Temple's inequality by Wick ordering in two dimensions

(a) A particle in two dimensions has H = −∇² + V with V = x⁴ + x³y/10 + x²y²/4 + y⁴/4 + y² (ħ²/2m = 1). E₀ is its lowest energy. Enclose E₀ from the mean and variance of H in a Gaussian.
(b) As in (a), with V = x⁴ + x³y/10 + x²y²/4 + y⁴/4 + x² + y².
(c) As in (a), with V = x⁴ + x³y/10 + x²y²/4 + y⁴/4 + 4x² + y².

Bounds are rounded outwards (lower ones down, upper ones up), and energy variances are rounded up. Gaps and percentages come from the rounded numbers as printed.

(a) The ground state is unchanged by every reversal of coordinates that keeps V; let E₁ be the next such level. With V₀ = 9x²/4 + 9y²/4,
  V − V₀ = (x² + xy/20 + y²/10 − 9/8)² + (6/25)(−xy/48 + y² − 205/96)² + (91/1920)(xy + 25/26)² − 125/52
V₀'s first such excited state is the one that grows as x² times its Gaussian, at 3/2 + 3/2 + 3 + 3 = 9, so E₁ ≥ 9 − 125/52 > 13/2 = ρ. If E₁ ≥ ρ, then (H − E₀)(H − ρ) ≥ 0, so a state of mean energy η < ρ and variance σ² gives Temple's bounds η − σ²/(ρ − η) ≤ E₀ ≤ η.

If a Gaussian φ² gives x the variance α, the Wick powers :x²: = x² − α, :x³: = x³ − 3αx and :x⁴: = x⁴ − 6αx² + 3α² are orthogonal, with ⟨(:xⁿ:)²⟩ = n!αⁿ. Mixed powers are their products. In them, the constant term of Hφ/φ is η and the rest gives σ².

Take φ = e^(−x² − y²/2), with variances (1/4, 1/2). Then
  Hφ/φ = x⁴ + x³y/10 + x²y²/4 + y⁴/4 − 4x² + 3
    = :x⁴: + (1/10):x³y: + (1/4):x²y²: + (1/4):y⁴: − (19/8):x²: + (3/40):xy: + (13/16):y²: + 77/32
  σ² = (3/32) + (1/10)²(3/64) + (1/4)²(1/16) + (1/4)²(3/2) + (19/8)²(1/8) + (3/40)²(1/8) + (13/16)²(1/2) ≤ 1.23
with 57% of that from :x²:. So η = 77/32 and E₀ ≥ 77/32 − 1.23/(13/2 − 77/32) > 2.105.

Take φ = e^(−3x²/4 − 5y²/8), with variances (1/3, 2/5). Then
  Hφ/φ = x⁴ + x³y/10 + x²y²/4 + y⁴/4 − 9x²/4 − 9y²/16 + 11/4
    = :x⁴: + (1/10):x³y: + (1/4):x²y²: + (1/4):y⁴: − (3/20):x²: + (1/10):xy: + (29/240):y²: + 1357/600
  σ² = (8/27) + (1/10)²(4/45) + (1/4)²(16/225) + (1/4)²(384/625) + (3/20)²(2/9) + (1/10)²(2/15) + (29/240)²(8/25) ≤ 0.352
with 84% of that from :x⁴:. So η = 1357/600 and E₀ ≥ 1357/600 − 0.352/(13/2 − 1357/600) > 2.178.

So 2.178 ≤ E₀ ≤ 2.262, a gap of 3.8% of the zero-point energy. Numerically (uncertified) E₀ ≈ 2.2371. On the same scale the lower bounds 2.105 and 2.178 miss it by 5.9% and 2.6%, and the upper bounds 2.407 and 2.262 by 7.6% and 1.1%.

(b) With V₀ = 9x²/4 + 9y²/4,
  V − V₀ = (x² + xy/20 − 5/8)² + (1/4)(y² − 5/2)² + (99/400)(xy + 25/198)² − 775/396
V₀'s first such excited state is the one that grows as x² times its Gaussian, at 3/2 + 3/2 + 3 + 3 = 9, so E₁ ≥ 9 − 775/396 > 7 = ρ.

Take φ = e^(−x² − y²/2), with variances (1/4, 1/2). Then
  Hφ/φ = x⁴ + x³y/10 + x²y²/4 + y⁴/4 − 3x² + 3
    = :x⁴: + (1/10):x³y: + (1/4):x²y²: + (1/4):y⁴: − (11/8):x²: + (3/40):xy: + (13/16):y²: + 85/32
  σ² = (3/32) + (1/10)²(3/64) + (1/4)²(1/16) + (1/4)²(3/2) + (11/8)²(1/8) + (3/40)²(1/8) + (13/16)²(1/2) ≤ 0.759
with 43% of that from :y²:. So η = 85/32 and E₀ ≥ 85/32 − 0.759/(7 − 85/32) > 2.481.

Take φ = e^(−7x²/8 − 5y²/8), with variances (2/7, 2/5). Then
  Hφ/φ = x⁴ + x³y/10 + x²y²/4 + y⁴/4 − 33x²/16 − 9y²/16 + 3
    = :x⁴: + (1/10):x³y: + (1/4):x²y²: + (1/4):y⁴: − (139/560):x²: + (3/35):xy: + (61/560):y²: + 6319/2450
  σ² = (384/2401) + (1/10)²(96/1715) + (1/4)²(64/1225) + (1/4)²(384/625) + (139/560)²(8/49) + (3/35)²(4/35) + (61/560)²(8/25) ≤ 0.217
with 74% of that from :x⁴:. So η = 6319/2450 and E₀ ≥ 6319/2450 − 0.217/(7 − 6319/2450) > 2.530.

So 2.530 ≤ E₀ ≤ 2.580, a gap of 2.0% of the zero-point energy. Numerically (uncertified) E₀ ≈ 2.5639. On the same scale the lower bounds 2.481 and 2.530 miss it by 3.2% and 1.3%, and the upper bounds 2.657 and 2.580 by 3.6% and 0.63%.

(c) With V₀ = 4x² + 9y²/4,
  V − V₀ = (x² + xy/20 − y²/8)² + (15/64)(2xy/75 + y² − 8/3)² + (373/750)(xy + 25/746)² − 4975/2984
V₀'s first such excited state is the one that grows as y² times its Gaussian, at 2 + 3/2 + 3 + 3 = 19/2, so E₁ ≥ 19/2 − 4975/2984 > 39/5 = ρ.

Take φ = e^(−5x²/4 − 3y²/4), with variances (1/5, 1/3). Then
  Hφ/φ = x⁴ + x³y/10 + x²y²/4 + y⁴/4 − 9x²/4 − 5y²/4 + 4
    = :x⁴: + (1/10):x³y: + (1/4):x²y²: + (1/4):y⁴: − (29/30):x²: + (3/50):xy: − (7/10):y²: + 503/150
  σ² = (24/625) + (1/10)²(2/125) + (1/4)²(4/225) + (1/4)²(8/27) + (29/30)²(2/25) + (3/50)²(1/15) + (7/10)²(2/9) ≤ 0.243
with 45% of that from :y²:. So η = 503/150 and E₀ ≥ 503/150 − 0.243/(39/5 − 503/150) > 3.2986.

Take φ = e^(−7x²/6 − 5y²/8), with variances (3/14, 2/5). Then
  Hφ/φ = x⁴ + x³y/10 + x²y²/4 + y⁴/4 − 13x²/9 − 9y²/16 + 43/12
    = :x⁴: + (1/10):x³y: + (1/4):x²y²: + (1/4):y⁴: − (37/630):x²: + (9/140):xy: + (51/560):y²: + 97843/29400
  σ² = (243/4802) + (1/10)²(81/3430) + (1/4)²(36/1225) + (1/4)²(384/625) + (37/630)²(9/98) + (9/140)²(3/35) + (51/560)²(8/25) ≤ 0.0945
with 54% of that from :x⁴:. So η = 97843/29400 and E₀ ≥ 97843/29400 − 0.0945/(39/5 − 97843/29400) > 3.3068.

So 3.3068 ≤ E₀ ≤ 3.3280, a gap of 0.64% of the zero-point energy. Numerically (uncertified) E₀ ≈ 3.32211. On the same scale the lower bounds 3.2986 and 3.3068 miss it by 0.71% and 0.46%, and the upper bounds 3.3534 and 3.3280 by 0.94% and 0.18%.